The Neumann gap of a hexomino

· A B C
· D · ·
E F · ·

With ∂ψ/∂n = 0 on the boundary of these 6 unit squares, the continuum −∇² has λ₁ = 0. Bound λ₂. Refine the bounds with high-order elements.

Bounds are rounded outwards (lower ones down, upper ones up). Widths come from the printed bounds.

Let m be the mean of ψ on a square. Over adjacent pairs, Σ(m − m′)² ≤ ∫|∇ψ|², and the variance within the squares is at most ∫|∇ψ|²/π². Adding the variances between and within them gives 1/λ₂ ≤ 1/a + 1/π², where a is the gap of the squares' graph Laplacian.

The graph is a tree. Join every pair of squares by its path. By Cauchy–Schwarz, 6/a is at most the largest total length of the paths through one link.

link | smaller side | sizes | each side's summed distances to it | total length
AD | ABC | 3, 3 | 3, 3 | 3×3 + 3×3 + 3×3 = 27
AB | BC | 2, 4 | 1, 6 | 2×4 + 4×1 + 2×6 = 24
DF | EF | 2, 4 | 1, 6 | 2×4 + 4×1 + 2×6 = 24
BC | C | 1, 5 | 0, 10 | 5 + 10 = 15
EF | E | 1, 5 | 0, 10 | 5 + 10 = 15

So a ≥ 2/9 and λ₂ ≥ 0.217. The Laplacian has the diagonal (2, 2, 1, 2, 1, 2). With 0.267 taken off it, the pivots are 1.73, 1.16, −0.132, 2.75, 0.733, 0.0057. Only C's is negative, so a > 0.267 and λ₂ ≥ 0.259. From above, try a bilinear ψ with these corner values:

  ·   6  11  19  24
  ·   0   5  20  24
−22 −15 −12   ·   ·
−21 −20 −18   ·   ·

Summed from A to F, ∫|∇ψ|² = (366 + 880 + 124 + 1636 + 156 + 220)/6 = 1691/3, ∫ψ² = (1272 + 7234 + 17092 + 1906 + 13758 + 9616)/36 = 25439/18 and ∫ψ = −1/4. Without its mean, ψ gives λ₂ ≤ 0.399. On triangles of diameter h, Crouzeix–Raviart elements with Liu's correction, and conforming linear ones, give these lower and upper bounds:

h | edges | lower | upper | width/upper | time
1 | 43 | 0.304 | 0.399 | 24% | 5 ms
1/2 | 158 | 0.326 | 0.362 | 9.9% | 10 ms
1/4 | 604 | 0.335 | 0.350 | 4.3% | 20 ms
1/8 | 2360 | 0.3394 | 0.3447 | 1.5% | 70 ms (also bounding λ₃ to λ₆)

The finest mesh also proves λ₃ ≥ ρ = 1.24. For a normalized trial state u of energy Λ < ρ and a field σ with div σ = −Λu and σ·n = 0 on the walls, let η² = ∫|σ − ∇u|². Lehmann–Goerisch gives 1/λ₂ ≤ 1/Λ + ρη²/(Λ²(ρ − Λ)).

degree | triangles | η² | lower | upper Λ | width/upper | time
2 | 24 | 0.0095 | 0.335 | 0.3485 | 3.9% | 7 ms
3 | 72, graded | 0.000132 | 0.34183 | 0.34202 | 0.056% | 10 ms
4 | 120, graded | 3.6×10⁻⁶ | 0.3419179 | 0.3419229 | 0.0015% | 20 ms